The spin of three strongly repelling electrons on a seven-site cluster with 12 bonds

The seven sites have one orbital each, and the 12 bonds are 1–2–3–4–5, 1–4, 1–5, 1–6, 1–7, 2–5, 2–6, 2–7 and 3–5. The Hamiltonian is H = −t Σ hᵢⱼ + U Σ nᵢ↑nᵢ↓, where hᵢⱼ = Σσ (c†ᵢσ cⱼσ + h.c.) hops along a bond. Here t = −1, so energies are in units of |t|.

This finite Hubbard model holds three electrons, and E(S) is its lowest energy with total spin S. Which spin does the ground state have at large U, and from which U on can that be proved?

Each U that suffices for the proof is rounded up (after a tiny safety margin that can shift even round values), and any U up to which a trial state wins is rounded down. Ratios come from the printed numbers.

The one-electron levels are −2 (twice), −0.9032, 0 (twice), 1.1939 and 3.7093. The fully polarized state fills the lowest three, for an energy of −4.9032 at any U. Let T be the hopping, P project on states with no doubly occupied site, and Q = 1 − P. At U = ∞ only PTP is left.

S | multiplets in P | in Q | lowest of T | lowest of PTP
1/2 | 70 | 42 | −6.0000 | −4.80684
3/2 | 35 | 0 | −4.9032 | −4.90321

The quartet wins at U = ∞, and since that state feels no repulsion, its energy E* ≈ −4.90321 is an upper bound at every U. For another spin, let γ be the height of PTP above E*, and κ the depth of T below E*, so that Q(H − E*)Q ≥ U − κ. With B = QTP, the Schur complement shows that this spin lies above E* once U > κ + ‖B(PTP − E*)⁻¹B†‖, and more crudely once U > κ + ‖B‖²/γ. For S = 1/2 the crude value is about 1.0968 + 17.34/0.09637. Keeping all of QHQ gives the exact U at which the spin passes E*. Each value is rounded up and verified (0.04 s in all), and covers every larger U.

S | κ | γ | ‖B‖² | U that suffices: crude | with the resolvent | with all of QHQ
1/2 | 1.0968 | 0.09637 | 17.34 | 182 | 36.4 | 32

So the ground state is a quartet for every U ≥ 32. The crude test asks for 5.7 times that, and the resolvent for 1.14 times. A trial state with S = 1/2 beats E* at U = 31.9 and below. Uncertified values of E(S) − E*, for the spins that depend on U, are:

U | S = 1/2
1 | −0.843
2 | −0.663
5 | −0.367
10 | −0.177
20 | −0.053
50 | 0.034
100 | 0.064

Other electron numbers N < 7 go the same way.

N | E* | other S | κ | γ | ‖B‖² | U with the resolvent | with all of QHQ
2 | −4.0000 (S = 1) | 0 | 0.0000 | 0.4747 | 15.76 | 4.01 | 0.01
4 | −5.2531 (S = 1) | 0 | 2.7469 | 0.1159 | 22.46 | 63.9 | 58.8
4 | the same | 2 | −0.3499 | 0.3499 | 0.00 | 0 | 0
5 | −5.0020 (S = 1/2) | 3/2 | 1.9012 | 0.0276 | 18.01 | 155 | 151
5 | the same | 5/2 | −0.0988 | 0.0988 | 0.00 | 0 | 0
6 | −3.7093 (S = 3) | 0 | 6.0971 | 0.4344 | 24.76 | 33.8 | 26.8
6 | the same | 1 | 5.1939 | 0.2245 | 23.06 | 37.9 | 31.6
6 | the same | 2 | 3.1939 | 0.1082 | 16.98 | 39 | 34.7